Temple and Schur bounds for Fe₄Mn as a four-armed star

Sites 1, 2, 3, 4 are Fe³⁺ (s = 5/2); site 5 is Mn³⁺ (s = 2). H = Σ J Sᵢ·Sⱼ over 4 bonds (model values, cm⁻¹):
J = 50 on 1–4
J = 45 on 1–2
J = 40 on 1–3
J = 25 on 1–5
Bound E(S), the lowest energy of total spin S, and find the ground state's spin.

Bounds are rounded outwards (lower ones down, upper ones up), and the squared elements w and the terms of Schur's sum are rounded up. Errors and differences come from the printed numbers.

With S(…) summing spins, H is H₀ = 45 S₁·S(2,3,4,5) plus V = −5 S₁·S₃ + 5 S₁·S₄ − 20 S₁·S₅. If S(2,5), S(2,4,5) and S(2,3,4,5) have spins a, b and c, H₀ has Kambe's levels ε = −22.5 c(c+1) + 22.5 S(S+1) − 196.875. Piece by piece,
  −5 S₁·S₃ ≥ −5×(5/2)×(5/2) = −31.25
  5 S₁·S₄ ≥ −5×(5/2)×(5/2 + 1) = −43.75
  −20 S₁·S₅ ≥ −20×(5/2)×2 = −100
So V ≥ −31.25 − 43.75 − 100 = −175.

By Weyl, a sector's nth level is at least its nth ε − 175; ρ is this bound for n = 2. Its first Kambe state has ⟨H⟩ = η ≥ E, where each bond of V adds J × projection factors × the dot product of the groups it joins. V's squared elements w to other states follow from 6j symbols, and only nonzero ones are listed. Temple gives E ≥ η − Σw/(ρ − η) if η < ρ. The Schur complement gives E ≥ L if L < ρ and Σ w/(ε − 175 − L) ≤ η − L.

S = 7, 55 multiplets: (a, b, c) = (9/2, 7, 19/2) at ε = −1181.25, (7/2, 6, 17/2) at −753.75, (9/2, 6, 17/2) at −753.75, (9/2, 7, 17/2) at −753.75, …
  η = −1181.25 − 5×(5/19)×(−105/4) + 5×(5/19)×(−105/4) − 20×(4/19)×(−105/4) = −81375/76, between −1070.724 and −1070.723, and ρ = −928.75.
  To (7/2, 6, 17/2) at −753.75: w = 20²×3500/1539 < 909.7
  To (9/2, 6, 17/2) at −753.75: w = (9×5 + 4×20)²×125/3078 < 634.6
  To (9/2, 7, 17/2) at −753.75: w = (−14×5 − 5×5 + 4×20)²×125/6498 < 4.329
  Temple: E ≥ −1070.724 − 1548.629/141.973 ≥ −1081.64.
  Schur: L = −1080.91 works, as 909.7/152.16 + 634.6/152.16 + 4.329/152.16 ≤ 5.979 + 4.171 + 0.029 = 10.179 ≤ 10.186.

S = 6, 76 multiplets: (a, b, c) = (7/2, 6, 17/2) at ε = −1068.75, (9/2, 6, 17/2) at −1068.75, (9/2, 7, 17/2) at −1068.75, (5/2, 5, 15/2) at −686.25, …
  η = −1068.75 − 5×(5/17)×(−95/4) + 5×(5/17)×(−95/4) − 20×(26/153)×(−95/4), between −988.032 and −988.031. The lowest ε is degenerate, so Weyl's E ≥ −1243.75 stands.

S = 5, 94 multiplets: (a, b, c) = (5/2, 5, 15/2) at ε = −956.25, (7/2, 5, 15/2) at −956.25, (9/2, 5, 15/2) at −956.25, (7/2, 6, 15/2) at −956.25, …
  η = −956.25 − 5×(1/3)×(−85/4) + 5×(1/3)×(−85/4) − 20×(4/35)×(−85/4) = −25415/28, between −907.679 and −907.678. The lowest ε is degenerate, so Weyl's E ≥ −1131.25 stands.

S = 4, 105 multiplets: (a, b, c) = (3/2, 4, 13/2) at ε = −843.75, (5/2, 4, 13/2) at −843.75, (7/2, 4, 13/2) at −843.75, (9/2, 4, 13/2) at −843.75, …
  η = −843.75 − 5×(5/13)×(−75/4) + 5×(5/13)×(−75/4) − 20×(2/65)×(−75/4) = −43275/52, between −832.212 and −832.211. The lowest ε is degenerate, so Weyl's E ≥ −1018.75 stands.

Diagonalization certifies −1074.9135 ≤ E(7) ≤ −1074.9134. Errors from that upper end, relative to η − E ≈ −1070.723 + 1074.9134 = 4.1904, with Schur and Ritz keeping the lowest Kambe states exactly:
  Weyl: ≥ −1356.25 (6714%)
  Temple: ≥ −1081.64 (161%)
  1 state: ≥ −1080.91 (143%), ≤ −1070.723 (100%)
  4 states: ≥ −1074.940 (0.63%), ≤ −1074.840 (1.8%)
  10 states: ≥ −1074.9137 (<0.01%), ≤ −1074.9127 (0.017%)
With the true second level, about −714.9, in place of ρ, Temple's formula would give −1070.723 − 1548.629/355.823 ≈ −1075.08, an error of 4.0%.

For other spins Weyl gives E(8) ≥ −996.25 from (9/2, 7, 19/2), E(3) ≥ −906.25 from (1/2, 3, 11/2), E(2) ≥ −793.75 from (1/2, 2, 9/2), and no less for the rest. That leaves S = 5, 6 and 7 open. With every sector diagonalized, E(7) ≤ −1074.9134 and any other spin has E ≥ −1008.338, so 7 is lowest, by at least 66.5754 cm⁻¹.